Frustrating spins 1/2 on a polyhedron of 4 triangles, 3 quadrilaterals and 3 hexagons

All 13 sites have spin s = 1/2. H = Σ J Sᵢ·Sⱼ over 21 bonds:
J = 1 on 1–10, 2–7, 3–4, 4–5, 4–13, 5–12, 6–7, 6–12, 7–8, 8–12, 9–10, 9–12, 10–11, 11–12, 12–13
J = x on 1–2, 1–3, 2–3, 5–6, 8–9, 11–13
As x rises from 0, bound the first point x* at which the ground state's total spin changes.

Bounds are rounded outwards (lower ones down, upper ones up), and the intercepts and slopes of the states' lines are rounded up. Percentages come from the printed bounds.

Write H = A + xB. For x ≤ 0, Lieb–Mattis applies to the sublattices {1,2,3,5,6,8,9,11,13} and {4,7,10,12}, of spins 9×1/2 = 9/2 and 4×1/2 = 2, so S = 5/2. Let E be the lowest energy with S = 5/2, and F that of the other 6 sectors. Certified diagonalization (0.3 s) gives, at x = 0:
S | multiplets | energy ≥ | slope ⟨B⟩ ≤
1/2 | 429 | −4.986 | −0.443
3/2 | 572 | −5.317 | −0.122
5/2 | 429 | −5.592 | 1.111
7/2 | 208 | −3.829 | 1.356
9/2 | 65 | −1.905 | 1.492
11/2 | 12 | 0.121 | 1.501
The one sector left out has energy ≥ 3.749.

Split B into solvable pieces, with S(…) summing spins:
  0.5 S(1,2,3)² ≥ 0.5×(1/2)×(3/2) = 0.375
  S₅·S₆ ≥ −(1/2)×(1/2 + 1) = −0.75; likewise S₈·S₉ and S₁₁·S₁₃
Subtract the squares' s(s+1) terms, 1.5×0.75 = 1.125. So B ≥ 0.375 − 3×0.75 − 1.125 = −3. By Weyl, F ≥ −5.317 − 3x while E's state at x = 0 gives E ≤ −5.591 + 1.111x, so x* ≥ 0.274/4.111 ≥ 0.0666.

E and F are concave, so they lie above their chords and below their states' lines ⟨A⟩ + x⟨B⟩. The spin holds while one of E's lines is under F's chords, and has changed once one of F's lines is under E's chords. A coarse scan first finds the spin changed at x = 0.5, so start there.
x = 0.5: E ≥ −5.102 with line −5.509 + 0.816x, and F ≥ −5.431 (S = 3/2) with line −5.266 − 0.327x.
  −5.591 + 1.111x minus F's chord is −0.274 at 0 and 0.3955 at 0.5, so x* ≥ 0.5×0.274/0.6695 ≥ 0.204.
  −5.266 − 0.327x minus E's chord is 0.326 at 0 and −0.3275 at 0.5, so x* ≤ 0.5×0.326/0.6535 ≤ 0.250.
x = 0.23: E ≥ −5.349 with line −5.578 + 1x, and F ≥ −5.357 (S = 3/2) with line −5.305 − 0.22x.
  −5.578 + 1x minus F's chord is −0.261 at 0 and 0.009 at 0.23, so x* ≥ 0.23×0.261/0.27 ≥ 0.2223.
  −5.305 − 0.22x minus E's chord is 0.287 at 0 and −0.0066 at 0.23, so x* ≤ 0.23×0.287/0.2936 ≤ 0.2249.
x = 0.224: E ≥ −5.3546 with line −5.5793 + 1.0033x, and F ≥ −5.3554 (S = 3/2) with line −5.3065 − 0.2181x.
  −5.5793 + 1.0033x minus F's chord is −0.2623 at 0 and 0.0008392 at 0.224, so x* ≥ 0.224×0.2623/0.2631392 ≥ 0.2232.
  −5.3065 − 0.2181x minus E's chord is 0.2855 at 0 and −0.0007544 at 0.224, so x* ≤ 0.224×0.2855/0.2862544 ≤ 0.2235.

So 0.2232 ≤ x* ≤ 0.2235. The width is 0.13% of the lower end, and Weyl's bound reached 30% of that end. To first order in x, S = 3/2 would cross at (−5.317 + 5.592)/(1.111 + 0.122) ≈ 0.223. Classical spins start to cant near 0.154. Further diagonalization finds a ground state with S = 3/2 at x = 0.224 and 0.5; S = 1/2 at x = 1, 1.5, 2, 3, 5 and 10.